OH⁸⁺ at a bond length of 0.6: bounding the mean distance from the nucleus of charge 8 from both sides by a moment bootstrap

An electron moves around two fixed nuclei on the z axis: A, of charge 8, at z = −0.3, and B, of charge 1, at z = 0.3. Its distances are a from A and b from B. E is the ground-state energy. In atomic units, without the constant Coulomb energy between A and B,
  H = −∇²/2 + V, with V = −8/a − 1/b.
Take it as known from a trial state that E ≤ −33.671. The trial state's other means are not bounds, however. The task is to bound the mean distance from the nucleus of charge 8 in the exact state, without a basis set.

Use the prolate spheroidal coordinates λ = 5(a + b)/3 and μ = 5(a − b)/3, and let p = λ² − μ², so that λ ≥ 1, −1 ≤ μ ≤ 1 and V = 70μ/(3p) − 30λ/p. The lowest state is unique and has no nodes, so it is a function of λ and μ. With Δ = ∇²,
  |∇λ|² = 100(λ² − 1)/(9p), |∇μ|² = 100(1 − μ²)/(9p), ∇λ·∇μ = 0, Δλ = 200λ/(9p), Δμ = −200μ/(9p).
The quantity to bound is the mean of O = 3λ/10 + 3μ/10. In the trial state, which comes from a large variational calculation, this mean is about 0.188 (computed).

Let ψ be the lowest state, ⟨X⟩ the mean of X with weight |ψ|², and g = ∇ ln ψ. For any function f, ⟨f(H − E)⟩ = 0, which after integrating by parts reads
  ⟨f|g|²/2 + f(V − E) − Δf/4⟩ = 0.
For any vector field Y, integrating by parts gives
  ⟨Y·g + div Y/2⟩ = 0,
where div(h∇v) = ∇h·∇v + hΔv. Here Y and ∇f must stay bounded near the charges, have no jumps, and grow at most like a power, so that no boundary term is left. The bootstrap keeps a few of these identities, forgets that they come from a wave function, and allows any probability distribution of the configuration and of g that satisfies them. The bound is the most extreme mean of any allowed distribution. An identity that this distribution already satisfies can't improve it alone. One that it violates may not either, if other distributions tie with it. To prove a bound, add the identities with multipliers, so that f and Y become sums. Completing the square in g gives
  ⟨f(V − E) − Δf/4 + div Y/2 − |Y|²/(2f)⟩ ≤ 0, provided that f ≥ 0.
As f ≥ 0, this stays true with E raised to −33.671. Call the function in these brackets U. Then if O + U ≥ C everywhere, ⟨O⟩ ≥ C, and if O − U ≤ C everywhere, ⟨O⟩ ≤ C. “Proved” means that this was verified rigorously for all configurations by Bernstein subdivision. Proved bounds are rounded outwards. Limits are for ε → 0⁺, and a vanishing probability can still add to a mean that is large there. The distributions are rounded, so they meet even the kept identities only to within about 3% of their terms.

Each round scans a list of 26 simple identities (27 for the upper bound) for single additions, taking each f with its matching Y. It also looks for groups, by adding all the identities up to some degree and, if they gain, dropping the least useful in turn. It sets aside additions that gain too little, are numerically doubtful, or would bring more than 6 new identities or 14 in all. Of the rest it keeps the one with the largest estimate of ln(old gap/new gap)/(n + 1), even if another has a better bound. Here n is the number of identities added, and the gap is to the trial state's mean of O. Any other additions shown are picked afterwards, and only if their bounds are worse and don't nearly tie. The tests on the distributions also come afterwards, and play no part in the choice.

First the lower bound. Start with (1) and (2):
  (1) f = 1: ⟨|g|²⟩/2 + 70⟨μ/p⟩/3 − 30⟨λ/p⟩ − E = 0.
  (2) Y = ∇λ: ⟨∇λ·g⟩ + 100⟨λ/p⟩/9 = 0.
With f = 0.00005 and Y = 0.0004∇λ, ⟨O⟩ ≥ 0.017 is proved.

Round 1. Some of the candidate identities:
  (3) Y = ∇μ: ⟨∇μ·g⟩ − 100⟨μ/p⟩/9 = 0.
  (4) Y = μ²∇μ: ⟨μ²∇μ·g⟩ + 100⟨μ/p⟩/9 − 200⟨μ³/p⟩/9 = 0.
  (5) Y = λ∇μ: ⟨λ∇μ·g⟩ − 100⟨λμ/p⟩/9 = 0.
  (6) f = λ: ⟨λ|g|²⟩/2 − 50⟨λ/p⟩/9 − 30⟨λ²/p⟩ + 70⟨λμ/p⟩/3 − E⟨λ⟩ = 0.
  (7) Y = λ∇λ: ⟨λ∇λ·g⟩ + 50⟨λ²/p⟩/3 − 50⟨1/p⟩/9 = 0.
Adding identities to those kept so far would give (computed):
  (3): ⟨O⟩ ≥ 0.079
  (4): ⟨O⟩ ≥ 0.068
  (5): ⟨O⟩ ≥ 0.116
  (6) and (7): ⟨O⟩ ≥ 0.027
Keep (5). With f = 0.0138 and Y = 0.0383∇λ + 0.03λ∇μ, ⟨O⟩ ≥ 0.115 is proved.
One more round was tried, but did not end in a better proved bound.

Now the upper bound. Start with (1) and (2).
No bound is found with these alone, so the search first adds (6) and (8):
  (8) Y = μ∇μ: ⟨μ∇μ·g⟩ + 50⟨1/p⟩/9 − 50⟨μ²/p⟩/3 = 0.
With f = 0.0022 + 0.012λ and Y = 0.04∇λ − 0.04μ∇μ, ⟨O⟩ ≤ 0.33 is proved.
The allowed distribution with the largest ⟨O⟩ is about this one (computed), which no wave function has:
  probability 0.63 at λ = 1.161, μ = −0.84 (0.096 from A), with g = −2.48∇λ − 2.08∇μ
  probability 0.37 at λ = 1.8, μ = 0.6 (0.36 from B), with g = −1.68∇λ + 1.01∇μ

Round 1. Some of the candidate identities, tested on this distribution with E = −33.671:
  (9) Y = μ∇λ: ⟨μ∇λ·g⟩ + 100⟨λμ/p⟩/9 = 0.
    Here the left side is 4.68 − 9.09 ≈ −4.41.
  (7) as above.
    Here the left side is −20.6 + 29.0 − 6.2 ≈ 2.2.
  (5) as above.
    Here the left side is −6.09 + 9.09 ≈ 3.00.
  (3) as above.
    Here the left side is −5.75 + 8.30 ≈ 2.55.
Adding identities to those kept so far would give (computed):
  (9): ⟨O⟩ ≤ 0.296
  (5), (7) and (9): ⟨O⟩ ≤ 0.215
  (3): ⟨O⟩ ≤ 0.307
Keep (5), (7) and (9). Leaving one of them out would give, for example (computed):
  (7) and (9) alone: ⟨O⟩ ≤ 0.268
  (5) and (9) alone: ⟨O⟩ ≤ 0.258
With f = 0.0009 + 0.02014λ and Y = (0.0117 + 0.037λ − 0.0137μ)∇λ + (0.032λ − 0.0202μ)∇μ, ⟨O⟩ ≤ 0.217 is proved.
The allowed distribution with the largest ⟨O⟩ is about this one (computed), which no wave function has:
  probability 0.856 at λ = 1.189, μ = −0.81 (0.11 from A), with g = −2.69∇λ − 2.19∇μ
  probability 0.085 at λ = 1.46, μ = 1 (on the axis, 0.14 from B), with g = −1.72∇λ − 0.875∇μ
  probability 0.054 at λ = 1.54, μ = −1 (on the axis, 0.16 from A), with g = −2.58∇λ − 2.18∇μ
  probability 0.005 at λ = 1, μ = 0.9 (between A and B, 0.030 from B), with g = −1.73∇λ − 0.657∇μ
  probability 0.14ε at λ = 1/ε + 1, μ = 1 (far away, on the axis, on the side of B), with g = −1.84∇λ − 1.59∇μ

Round 2. Some of the candidate identities, tested on this distribution with E = −33.671:
  (3) as above.
    Here the left side is −9.49 + 9.51 ≈ 0.02.
  (10) Y = λμ²∇μ: ⟨λμ²∇μ·g⟩ + 100⟨λμ/p⟩/9 − 200⟨λμ³/p⟩/9 = 0.
    Here the left side is −7.4 − 11.3 + 14.3 ≈ −4.4.
Adding identities to those kept so far would give (computed):
  (3): no gain (meaning under about 1% of what is left to gain)
  (10): ⟨O⟩ ≤ 0.2019
Keep (10). With f = 0.0066 + 0.02249λ and Y = (0.02482 + 0.043λ − 0.015μ)∇λ + (0.05λ − 0.0224μ − 0.0036λμ²)∇μ, ⟨O⟩ ≤ 0.2025 is proved.
The allowed distribution with the largest ⟨O⟩ is left out, because once rounded it would make an addition that gains look useless.

Round 3. Some of the candidate identities:
  (11) f = λ²: ⟨λ²|g|²⟩/2 + 50⟨1/p⟩/9 − 50⟨λ²/p⟩/3 − 30⟨λ³/p⟩ + 70⟨λ²μ/p⟩/3 − E⟨λ²⟩ = 0.
  (12) Y = μ²∇λ: ⟨μ²∇λ·g⟩ + 100⟨λμ²/p⟩/9 = 0.
  (13) f = μ: ⟨μ|g|²⟩/2 + 50⟨μ/p⟩/9 − 30⟨λμ/p⟩ + 70⟨μ²/p⟩/3 − E⟨μ⟩ = 0.
Adding identities to those kept so far would give (computed):
  (3): ⟨O⟩ ≤ 0.2013
  (11): ⟨O⟩ ≤ 0.1994
  (12): no gain
  (13): ⟨O⟩ ≤ 0.2012
Keep (11). With f = 0.00793 + 0.0198λ + 0.0001λ² and Y = (0.0241 + 0.038λ − 0.0166μ)∇λ + (0.046λ − 0.0233μ − 0.004λμ²)∇μ, ⟨O⟩ ≤ 0.1997 is proved.
The allowed distribution with the largest ⟨O⟩ is about this one (computed), which no wave function has:
  probability 0.419 at λ = 1.064, μ = −0.76 (0.091 from A), with g = −2.65∇λ − 2.21∇μ
  probability 0.3 at λ = 1.71, μ = −0.3 (0.42 from A), with g = −2.24∇λ − 2.02∇μ
  probability 0.27 at λ = 1.36, μ = −1 (on the axis, 0.11 from A), with g = −2.64∇λ − 2.29∇μ
  probability 0.011 at λ = 2.6, μ = −1 (on the axis, 0.48 from A), with g = −2.32∇λ − 2.21∇μ

Round 4. Some of the candidate identities, tested on this distribution with E = −33.671:
  (4) as above.
    Here the left side is −4.7 − 10.3 + 14.5 ≈ −0.5.
  (14) f = λμ: ⟨λμ|g|²⟩/2 + 70⟨λμ²/p⟩/3 − 30⟨λ²μ/p⟩ − E⟨λμ⟩ = 0.
    Here the left side is −29.3 + 21.4 + 40.3 − 29.9 ≈ 2.5.
  (15) Y = λμ∇λ: ⟨λμ∇λ·g⟩ + 50⟨λ²μ/p⟩/3 − 50⟨μ/p⟩/9 = 0.
    Here the left side is 16.5 − 22.4 + 5.1 ≈ −0.8.
  (3) as above.
    Here the left side is −10.0 + 10.3 ≈ 0.3.
  (12) as above.
    Here the left side is −10.4 + 10.2 ≈ −0.2.
Adding identities to those kept so far would give (computed):
  (4): ⟨O⟩ ≤ 0.1976
  (14) and (15): ⟨O⟩ ≤ 0.1954
  (3): ⟨O⟩ ≤ 0.1987
  (12): ⟨O⟩ ≤ 0.1992
Keep (14) and (15). Leaving one of them out would give, for example (computed):
  (14) alone: ⟨O⟩ ≤ 0.1985
  (15) alone: ⟨O⟩ ≤ 0.1992
With f = −0.001112 + 0.0204λ + 0.0004λ² + 0.0043λμ and Y = (0.00669 + 0.0404λ − 0.0075μ + 0.009λμ)∇λ + (0.034λ − 0.00795μ − 0.003λμ²)∇μ, ⟨O⟩ ≤ 0.1959 is proved.

Together, 0.115 ≤ ⟨O⟩ ≤ 0.1959.